The magnetization curve of the spin-1 Heisenberg asymmetric sawtooth chain

Each cell n ∈ ℤ has spins aₙ and bₙ of length 1 (ħ = 1), and

H = H₀ − h Sᶻ_total, with H₀ = Σₙ [aₙ·bₙ + 0.5 bₙ·aₙ₊₁ + 0.25 aₙ·aₙ₊₁].

Bound M, the ground state's Sᶻ per cell, for h ≥ 0.

Bounds on energies, M and h are rounded outwards (lower ones down, upper ones up). Widths come from the printed bounds.

Let e(h) be the ground-state energy per cell. At h = 2.25, the translates of

K = 0.4 a₁·b₁ + 0.6 a₂·b₂ + 0.35 b₁·a₂ + 0.15 b₂·a₃ + 0.15 a₁·a₂ + 0.1 a₂·a₃ − 0.65 aᶻ₁ − 1.4 aᶻ₂ − 0.2 aᶻ₃ − 1.1 bᶻ₁ − 1.15 bᶻ₂

add up to H. The lowest sectors of K begin at −3.092 for total Sᶻ = 1 (45 states), −3.165 for 2 (30), −3.2081 for 3 (15) and −3.160 for 4 (5). So e(2.25) ≥ −3.209.

Below, L ≤ e comes in the same way from clusters of up to six spins, with the best added operator that cancels between translates. These are separate certificates, which are not printed, and L(2.25) = −3.1683 improves on the bound from K. A matrix-product state with ⟨H₀⟩ ≤ ε and magnetization m (both rounded safely) gives e ≤ U = ε − hm, rounded up. Reversing all spins shows that M ≥ 0 for h > 0. A ground state at h is a trial state at h′, so (h′ − h)M ≤ U(h) − L(h′), and the best h′ on each side gives the last column. A cluster certificate proves M = 2 for h > 3.001.

h | ε | m | U | L | proved M
0 | −2.0553 | 0 | −2.0553 | −2.075 | within ±0.062
0.25 | −2.0553 | 0 | −2.0553 | −2.075 | 0 to 0.13
0.5 | −2.0054 | 0.1213 | −2.066 | −2.086 | 0 to 0.27
0.75 | −1.9382 | 0.229 | −2.1099 | −2.132 | 0.09 to 0.39
1 | −1.8315 | 0.3502 | −2.1817 | −2.207 | 0.19 to 0.49
1.25 | −1.657 | 0.5047 | −2.2878 | −2.304 | 0.32 to 0.69
1.5 | −1.3737 | 0.7096 | −2.4381 | −2.458 | 0.53 to 0.90
1.75 | −0.9078 | 1 | −2.6578 | −2.6624 | 0.79 to 1.02
2 | −0.9078 | 1 | −2.9078 | −2.9124 | 0.981 to 1.042
2.25 | −0.6053 | 1.1359 | −3.161 | −3.1683 | 0.99 to 1.35
2.5 | −0.055 | 1.3694 | −3.4785 | −3.497 | 1.24 to 1.49
2.75 | 0.3234 | 1.5139 | −3.8398 | −3.8493 | 1.37 to 1.65
3 | 1.75001 | 2 | −4.24999 | −4.25001 | 1.60 to 2
3.25 | 1.75 | 2 | −4.75 | −4.75 | 2

The trial states stay at m ≈ 0 from h = 0 to 0.25, but with U − L up to 0.0197 there, M is held only loosely. The trial state at h = 0 has, averaged over n, ⟨aₙ·bₙ⟩ = −1.919, ⟨bₙ·aₙ₊₁⟩ = −0.478 and ⟨aₙ·aₙ₊₁⟩ = 0.410.

The trial energy −0.9078 − h exceeds L(1.75) by at most 0.0046 and L(2.25) by at most 0.0105, so 1 − 0.0046/(h − 1.75) ≤ M ≤ 1 + 0.0105/(2.25 − h) in between. For 1.8125 ≤ h ≤ 1.9375, this keeps M within 0.92 to 1.04, where 1 is 1/2 of saturation. The trial state at h = 1.75 has, averaged over n, ⟨aᶻₙ⟩ = 0.464, ⟨bᶻₙ⟩ = 0.536, ⟨aₙ·bₙ⟩ = −0.908, ⟨bₙ·aₙ₊₁⟩ = −0.256 and ⟨aₙ·aₙ₊₁⟩ = 0.512.

At h = 2, the rows 1.75 and 2.25 give (−2.6624 + 2.9078)/0.25 ≤ M ≤ (−2.9078 + 3.1683)/0.25. That interval depends on the cluster (a run of sites in the order a₁, b₁, a₂, …) as follows.

best of up to three clusters of each length, by the sum of both L | L(1.75) | L(2.25) | M(2) | width, as a part of saturation | time
a₁b₁a₂ | −2.745 | −3.265 | 0.65 to 1.43 | 39% | 0.1 s
a₁…b₂ | −2.692 | −3.181 | 0.86 to 1.10 | 12% | 0.3 s
b₁…b₃ | −2.6638 | −3.174 | 0.976 to 1.065 | 4.5% | 0.6 s
first table (up to 6 spins) | −2.6624 | −3.1683 | 0.981 to 1.042 | 3.1% | 3 s

The rounded table can't prove an exactly flat plateau, but it limits how wide one can be. A state of magnetization M has ⟨H₀⟩ ≥ L + hM for every row of the first table. To be a ground state it must lie at or below every trial energy, which is possible only between the fields listed here for chosen values of M.

M | ⟨H₀⟩ ≥ | lowest h | highest h
0 | −2.075 | 0 | (−2.0054 + 2.075)/0.1213 ≤ 0.58
1 | −0.9124 | (−0.9124 + 1.3737)/(1 − 0.7096) ≥ 1.58 | (−0.6053 + 0.9124)/(1.1359 − 1) ≤ 2.26